The mixture A₅B₅ in a three-dimensional trap, with Coulomb forces

Five bosons A of mass 1 and five bosons B of mass 4 move in ℝ³, each with p²/2m + ½mx² (ħ = ω = 1). A pair at distance r has V = 0.4/r for AA, V = 0.6/r for AB and V = 0.9/r for BB. E is the ground-state energy.

Bounds, including those on the pairs' levels, are rounded outwards (lower ones down, upper ones up). The gap and its percentage come from the printed numbers.

The total mass is 5 + 20 = 25. Post's identity makes H − 3/2 a sum of pair terms ½wp² + ½kr² + V, with k = mm′/25 and w = (m + m′)²/(25mm′). Bazley's projection certifies their levels.
pair | number | k | w | √(wk) | first order | level ≥
AA | 10 | 1/25 | 4/25 | 0.08000 | 0.1200 + 0.3192 | 0.3515
AB | 25 | 4/25 | 1/4 | 0.2000 | 0.3000 + 0.6056 | 0.7643
BB | 10 | 16/25 | 4/25 | 0.3200 | 0.4800 + 1.4362 | 1.4960
So E ≥ 1.5 + 10 × 0.3515 + 25 × 0.7643 + 10 × 1.4960 = 39.0825.

The internal kinetic energy of A₅ and B₅ can be reshared, since any normalized mix of pᵢ − P/N, pⱼ − P′/N′ and two species' relative momentum is conjugate to r, with P and P′ their total momenta. A share s from N bosons of total mass M gives like pairs w = 4s/M, and n unlike pairs √w = Σ√(s(N − 1)²/Mn) + √((M + M′)²/25MM′n). A gives 0.19 (was 1/5) to AA and 0.81 (was 4/5) to AB; B gives 0.21 (was 1/5) to AB and 0.79 (was 4/5) to BB (0.26 s to optimize).
pair | w, rounded down | √(wk) | first order | level ≥
AA | 0.19 × 4/5 ≥ 0.15200 | 0.07797 | 0.1170 + 0.3233 | 0.3496
AB | [√(0.81 × 16/125) + √(0.21 × 4/125) + √(1/100)]² ≥ 0.25398 | 0.2016 | 0.3024 + 0.6032 | 0.7659
BB | 0.79 × 1/5 ≥ 0.15800 | 0.3180 | 0.4770 + 1.4407 | 1.4941
Now E ≥ 1.5 + 10 × 0.3496 + 25 × 0.7659 + 10 × 1.4941 = 39.0845.

From above take exp(−½Σar²), with a = 0.013 for AA, 0.087 for AB and 0.26 for BB. A pair has ⟨r²⟩ = (3/2)R and ⟨1/r⟩ = 2/√(πR), where R is its resistance in a network of conductances a. Modes within A have stiffness 5 × 0.013 + 5 × 0.087 = 0.5 and within B have stiffness 5 × 0.087 + 5 × 0.26 = 1.735. Energies are rounded up.
pair | R | (3/4)a(1/m + 1/m′) | (3/4)kR | ⟨V⟩ | all such pairs
AA | 2/0.5 ≈ 4.000 | 0.0195 | 0.1200 | 0.2257 | 3.6520
AB | (4/5)/0.5 + (4/5)/1.735 + 1/2.175 ≈ 2.521 | 0.0816 | 0.3026 | 0.4265 | 20.2675
BB | 2/1.735 ≈ 1.15274 | 0.0975 | 0.5534 | 0.9459 | 15.9680
With the centre of mass, E ≤ 41.3875.

So 39.0845 ≤ E ≤ 41.3875. The gap 2.3030 is 10% of the trial state's Σ|⟨V⟩| = 22.4, and resharing gained little. Gaussians of the unrounded widths overshoot the reshared levels by totals of 0.2460 for AA, 0.9691 for AB and 1.0800 for BB, leaving 0.0079 for the trial state's extra kinetic energy and rounding.

Scaling every V gives:
V for AB | A's share to AB | Post | reshared | upper
0.12/r | 0.82 | 21.011 | 21.013 | 21.183
2.4/r | 0.8 | 83.337 | 83.337 | 94.713